The occupation of 2b₂ in H₂NB from energy bounds alone

H₂NB is planar (yz), with N–B in that order along the twofold axis z. It has N–H = 1.02 Å, N–B = 1.38 Å and ∠HNB = 123°. Ĥ is the Coulomb Hamiltonian of 8 electrons (6 more are frozen) in 9 orbitals: 4a₁² 1b₂² 1b₁² 5a₁² of Hartree–Fock (RHF) in cc-pVDZ, and the 5 virtual combinations closest to the STO-3G space. Its rounded integrals define a finite-basis problem, not the continuum one. Energies are in mEh, with totals counted from E(RHF) = −80.249 Eh. The Fock levels are 4a₁ −715 (60% on N), 1b₂ −698 (58% on N), 1b₁ −466 (85% on N), 5a₁ −332 (94% on B), 2b₂ 212 (91% on B), 2b₁ 283 (85% on B), 6a₁ 510 (55% on H), 3b₂ 636 (52% on H) and 7a₁ 815 (60% on B). Percentages are uncertified weights of orbitals on sets of like atoms and, below, of vectors in excitations i → a of the RHF determinant (only the largest are listed).

ψ is the lowest of 1408 ¹A₁ states (in C₂v), and A is the occupation of 2b₂, the number of electrons in that orbital. Operators are projected on these states. Enclose ⟨A⟩ in ψ from the concavity of the lowest energy of Ĥ + λA, using a sharp floor under the second level and these trial states, found anew at each λ in fixed orbitals: configuration interaction truncated by excitation rank. Bounds are rounded outwards. Widths are taken from the printed bounds; other table entries, intermediate steps and diagnostics use unrounded values.

As exceptions, the worked example's bounds on ⟨A⟩, its δ, each λ* and ratios quoted in the text come from the printed numbers. The Ritz bound U is rounded up, and Temple's L down.

The RHF value is 0. A's spectrum lies between A₋ = 0 and A₊ = 2. With ψ as a trial state, the lowest ¹A₁ level of Ĥ + λA obeys E₀(λ) ≤ E₀(0) + λ⟨A⟩. So ⟨A⟩ is enclosed by a Ritz bound U ≥ E₀(0) and Temple's L = E − σ²/(β − E) ≤ E₀(±λ), where E and σ are a trial state's mean energy and spread. β is the second level (at λ = 0, 74% 1b₁ → 2b₁) rounded down, and is proved by an untimed Cholesky factorization after lifting the lowest state. λ is in mEh.

CISDTQ (737 functions) has U = −74.564. At λ = 100, L = −71.2600 − 17.618²/(345 + 71.2600) ≈ −72.006, so ⟨A⟩ ≥ (−72.006 + 74.564)/100 ≈ 0.025. At λ = −50, L = −77.2709 − 20.956²/(276 + 77.2709) ≈ −78.515, so ⟨A⟩ ≤ (−74.564 + 78.515)/50 ≈ 0.080.
λ | E | σ | β | L | ⟨A⟩
−200 | −109.526 | 43.7 | 9 | −125.650 | ≤ 0.256
−100 | −81.572 | 23.8 | 181 | −83.737 | ≤ 0.092
−50 | −77.271 | 21.0 | 276 | −78.515 | ≤ 0.080
−20 | −75.520 | 19.9 | 330 | −76.496 | ≤ 0.097
−10 | −75.025 | 19.6 | 338 | −75.955 | ≤ 0.140
0 | −74.564 | 19.3 | 340 | −75.467 | –
20 | −73.735 | 18.9 | 341 | −74.595 | ≥ −0.002
50 | −72.674 | 18.3 | 343 | −73.481 | ≥ 0.021
100 | −71.260 | 17.6 | 345 | −72.006 | ≥ 0.025
200 | −69.254 | 16.7 | 347 | −69.926 | ≥ 0.023
500 | −66.038 | 15.5 | 351 | −66.615 | ≥ 0.015

Summed over excited states, the uncertified curvature −E₀″(0) is χ = 2×0.0474²/415 (74% 1b₁ → 2b₁) + 2×0.235²/449 (87% 5a₁² → 2b₂²) + 2×0.105²/715 (62% 4a₁ 5a₁ → 2b₂²) + … ≈ 0.000317. If the uncertainty δ = U − L(0) = 0.903 and χ stayed constant, ±λ would give a width of 2δ/λ + χλ, which is least, 0.048, at λ* = √(1.806/0.000317) ≈ 75. Of the actual 0.055, rounding aside, about 55% comes from the errors of L, 40% from curvature and the rest from the error of U.

For each trial space, trying round λ in a range set by λ*, the excitation gap and A's spread, and with the width in units of 0.0447, the distance from RHF's 0 to the uncertified true 0.0447:
trial | dimension | ms each | δ | λ* | best λ tried | lower | upper | width
RHF | 1 | <0.1 | 340 | 1500 | 2000, −100 | A₋ | A₊ | 45
CISD | 73 | 1 | 27 | 410 | 2000, −100 | A₋ | 0.59 | 13
CISDT | 289 | 8 | 19 | 350 | 2000, −100 | A₋ | 0.45 | 10
CISDTQ | 737 | 78 | 0.90 | 75 | 100, −50 | 0.025 | 0.080 | 1.2
CISDTQ5 | 1144 | 320 | 0.32 | 45 | ±50 | 0.032 | 0.065 | 0.74
CISDTQ56 | 1357 | 580 | 0.0074 | 6.8 | ±5 | 0.0424 | 0.0471 | 0.11

From CISDTQ to CISDTQ56, δ shrinks 120-fold and the width 12-fold. The largest changes of occupation from RHF are 4a₁ −0.022, 1b₁ −0.022, 5a₁ −0.063, 2b₂ +0.045 and 2b₁ +0.040 (uncertified).

Varying N–B, with new orbitals but λ kept near its best value above, CISDTQ56 gives:
N–B | RHF value | β − U | δ | λ | lower | upper
1.20 Å | 0 | 447 | 0.0040 | ±5 | 0.0393 | 0.0424
1.38 Å | 0 | 415 | 0.0074 | ±5 | 0.0424 | 0.0471
1.60 Å | 0 | 317 | 0.017 | ±10 | 0.0451 | 0.0521
1.90 Å | 0 | 212 | 0.045 | ±20 | 0.046 | 0.059
2.20 Å | 0 | 137 | 0.096 | ±20 | 0.045 | 0.063